Anticommutation bounds for the Γ model on a pair of 4-rings joined by one bond

With Pauli matrices X, Y, Z on 8 sites, H is the sum of
−YᵢZⱼ − ZᵢYⱼ on i–j = 1–4, 2–3, 5–8
−XᵢZⱼ − ZᵢXⱼ on i–j = 1–2, 3–4, 5–6, 7–8
−XᵢYⱼ − YᵢXⱼ on i–j = 1–5, 6–7
Bound its lowest eigenvalue E₀.

Bounds, including those on the stars' eigenvalues, are rounded outwards (lower ones down, upper ones up). Percentages come from the printed bounds.

The 18 terms alone give E₀ ≥ −18×1 = −18. If strings P anticommute in pairs, (Σ cP)² = Σ c². Split H into such groups, and add up their minima:
  −Y₁Z₄ − Z₁X₂ − X₁Y₅ ≥ −√3
  −Z₁Y₄ − X₃Z₄ ≥ −√2
  −Y₂Z₃ − X₁Z₂ ≥ −√2
  −Z₂Y₃ − Z₃X₄ ≥ −√2
  −Y₅Z₈ − Z₅X₆ − Y₁X₅ ≥ −√3
  −Z₅Y₈ − X₅Z₆ ≥ −√2
  −X₇Z₈ − X₆Y₇ ≥ −√2
  −Z₇X₈ − Y₆X₇ ≥ −√2
So E₀ ≥ −2×√3 − 6×√2 ≥ −11.950.

Halving some terms between two groups does better:
  −Y₁Z₄ − Z₁X₂ − 0.5X₁Y₅ ≥ −1.5
  −Z₁Y₄ − X₁Z₂ − 0.5Y₁X₅ ≥ −1.5
  −Y₂Z₃ − X₃Z₄ ≥ −√2
  −Z₂Y₃ − Z₃X₄ ≥ −√2
  −Y₅Z₈ − Z₅X₆ − 0.5Y₁X₅ ≥ −1.5
  −Z₅Y₈ − X₅Z₆ − 0.5X₁Y₅ ≥ −1.5
  −X₇Z₈ − X₆Y₇ ≥ −√2
  −Z₇X₈ − Y₆X₇ ≥ −√2
So E₀ ≥ −4×1.5 − 4×√2 ≥ −11.657.

Or split H into stars, each with half of each of one site's bonds. Their lowest eigenvalues are at least −1.708 for {1,5} and −1.367 for {2,3,4,6,7,8}, so E₀ ≥ −11.618.

From above, take a stabilizer state with Y₁Z₄ = Z₁Y₄ = Y₂Z₃ = Z₂Y₃ = Y₅Z₈ = Z₅Y₈ = X₆Y₇ = Y₆X₇ = +1. The other 10 terms average 0, as each anticommutes with one of these (X₁Z₂ with Y₁Z₄, Z₁X₂ with Y₁Z₄, X₃Z₄ with Z₁Y₄, Z₃X₄ with Y₁Z₄, X₅Z₆ with Y₅Z₈, Z₅X₆ with Y₅Z₈, X₇Z₈ with Z₅Y₈, Z₇X₈ with Y₅Z₈, …). So E₀ ≤ −8×1 = −8.

Diagonalization certifies −10.56639 ≤ E₀ ≤ −10.56638. Relative to that upper bound, the groups are 10% off, the stars 10% and the stabilizer state 24%. A moment bound minimizes ⟨H⟩ requiring only ⟨O†O⟩ ≥ 0, for O in the span of 1 and:
  the 24 single Paulis (252 moments after symmetry): no gain over −18
  the 18 terms, knowing only which anticommute (Lovász): E₀ ≥ −11.657, 10% off
  the terms, with their true products (135 moments): E₀ ≥ −11.657, 10% off
  + all strings on a site or bond (2034 moments, 3 s): E₀ ≥ −10.641, 0.71% off
  + products of touching terms (3084 moments, 9 s): E₀ ≥ −10.579, 0.12% off

Uncertified means of each type of term:
term | Lovász | last relaxation | a ground state
YZ | 0.680 | 0.617 | 0.616
ZY | 0.680 | 0.586 | 0.587
XZ | 0.687 | 0.639 | 0.639
ZX | 0.687 | 0.615 | 0.617
XY | 0.520 | 0.487 | 0.481
YX | 0.520 | 0.490 | 0.485